How a potential on C1 polarizes the rest of o-quinone methide

o-Quinone methide, C₇H₆O, is the planar ring C(O)–C(CH₂)–CH–CH–CH–CH, numbered 1 to 6 in that order, with O7 on C1 and C8 on C2. The ring atoms lie on a circle in the yz plane, with z pointing from its centre to C1 and numbers increasing from +z towards +y, and outside bonds are radial (120° angles within substituents). It has C1–C2 = 1.51, C2–C3 = 1.46, C3–C4 = 1.36, C4–C5 = 1.45, C5–C6 = 1.36, C6–C1 = 1.47, C1–O7 = 1.23, C2–C8 = 1.35 and C–H = 1.09 Å. Ĥ is the Coulomb Hamiltonian of 8 π electrons (48 more are frozen) in 8 orbitals: π₁² π₂² π₃² π₄² of Hartree–Fock (RHF) in cc-pVDZ, and the 4 virtual π combinations closest to the STO-3G space. Its rounded integrals define a finite-basis problem, not the continuum one. Energies are in Eh, with totals counted from E(RHF) = −343.417 Eh. The Fock levels are π₁ −0.551, π₂ −0.462 (28% on O7), π₃ −0.402, π₄ −0.309, π₅ 0.112 (28% on C8), π₆ 0.273 (29% on C1), π₇ 0.286 (27% on C5) and π₈ 0.456 (19% each on C1 and C2). Percentages are uncertified weights of orbitals on atoms and, below, of vectors in excitations i → a of the RHF determinant (only the largest are listed).

ψ is the lowest of 1764 ¹A′ states (in Cs), with energy E₀. Let O_b be the number of π electrons on atom b, in Löwdin-orthogonalized projections of the valence STO-3G functions. Adding −εO_a to Ĥ, where a is C1, changes ⟨O_b⟩ by εR_b to first order. Bound R_b, first when b is O7. Bounds are rounded outwards. Widths are taken from the printed bounds; other table entries, intermediate steps and diagnostics use unrounded values.

As an exception, the self-response's ratio to the uncoupled one comes from the printed numbers. Its range is rounded outwards.

R_b = 2⟨f|K⁻¹|g⟩, where K = Ĥ − E₀, and f and g are the parts of O_aψ and O_bψ orthogonal to ψ. An untimed diagonalization, then verified, supplies ψ and the gap in K ⪰ Δ for each symmetry in which f has a part:
symmetry | states | lowest state | Δ | f consists of | ‖f‖ | ‖g‖ | ⟨f, g⟩
¹A′ | 1763 | 43% π₄ → π₅ | 0.250 | 33% π₁ → π₆ and 24% π₁ → π₈ | 0.5987 | 0.5529 | −0.2612

For any x and y, with residuals r = f − Kx and s = g − Ky, J = ⟨f, y⟩ + ⟨x, s⟩ is off by ⟨r|K⁻¹|s⟩. As ‖2K⁻¹ − 1/Δ‖ ≤ 1/Δ, R_b lies in 2J + (⟨r, s⟩ ± ‖r‖‖s‖)/Δ (Barnsley–Robinson). With x = y = 0 this is (−0.2612 ± 0.5987×0.5529)/0.250 ≈ [−2.37, 0.28]. Taking x = f/ω, with f's mean excitation energy ω = 0.600, and y likewise, gives −0.9280 + (−0.01613 ± 0.1428×0.1684)/0.250 ≈ [−1.09, −0.89]. Later rows make J stationary in larger spaces: the span of O_cψ over all atoms c, or excitations of the determinant. Widths are relative to the uncertified R_b = −0.976.
x and y | dimension | ms | 2J | centre shift | ± | R_b | relative width | R_a
x = y = 0 | 0 | 22 | 0 | −1.045 | 1.324 | [−2.37, 0.28] | 272% | [0.00, 2.87]
x ∝ f, y ∝ g | 1 | 28 | −0.928 | −0.065 | 0.096 | [−1.09, −0.89] | 20% | [1.19, 1.36]
span of all O_cψ | 7 | 23 | −0.944 | −0.043 | 0.069 | [−1.06, −0.91] | 15% | [1.20, 1.35]
singles | 16 | 37 | −0.682 | −0.569 | 0.754 | [−2.01, −0.49] | 156% | [0.90, 2.36]
up to doubles | 152 | 39 | −0.762 | −0.486 | 0.606 | [−1.86, −0.64] | 125% | [1.01, 2.21]
up to triples | 568 | 46 | −0.946 | −0.095 | 0.119 | [−1.17, −0.92] | 26% | [1.23, 1.44]
up to quadruples | 1194 | 89 | −0.9652 | −0.0432 | 0.0489 | [−1.058, −0.959] | 10% | [1.254, 1.348]
up to quintuples | 1610 | 150 | −0.97532 | −0.00446 | 0.00498 | [−0.9848, −0.9748] | 1.0% | [1.2652, 1.2727]

The 7 vectors made from the correlated ψ give an interval 8.1 times narrower than the 152 excitations of the determinant.

For all atoms, beside the uncertified sum over uncoupled RHF orbitals:
b | bonds from C1 | ⟨f, g⟩ | uncoupled | x ∝ f, y ∝ g | span of all O_cψ | up to quintuples | first of all the trial spaces to fix the sign
C1 | 0 | 0.3585 | 1.163 | [1.19, 1.36] | [1.20, 1.35] | [1.2652, 1.2727] | x ∝ f, y ∝ g
C2 | 1 | −0.0454 | −0.050 | [−0.24, −0.09] | [−0.209, −0.116] | [−0.1646, −0.1597] | x ∝ f, y ∝ g
C6 | 1 | −0.0550 | −0.090 | [−0.25, −0.08] | [−0.23, −0.09] | [−0.1641, −0.1588] | x ∝ f, y ∝ g
O7 | 1 | −0.2612 | −0.912 | [−1.09, −0.89] | [−1.06, −0.91] | [−0.9848, −0.9748] | x ∝ f, y ∝ g
C3 | 2 | 0.0010 | −0.009 | [−0.07, 0.09] | [−0.06, 0.08] | [0.0032, 0.0081] | up to quintuples
C5 | 2 | 0.0005 | −0.037 | [−0.07, 0.09] | [−0.05, 0.08] | [0.0091, 0.0144] | up to quintuples
C8 | 2 | 0.0033 | −0.054 | [−0.06, 0.12] | [−0.020, 0.081] | [0.0279, 0.0336] | up to quintuples
C4 | 3 | −0.0017 | −0.011 | [−0.09, 0.06] | [−0.08, 0.05] | [−0.0161, −0.0112] | up to quintuples

The signs provably alternate with the number of bonds. The uncoupled estimate has the wrong sign at C3, C5 and C8. By the best bounds on R_a, the self-response is 1.08 to 1.10 times the uncoupled one.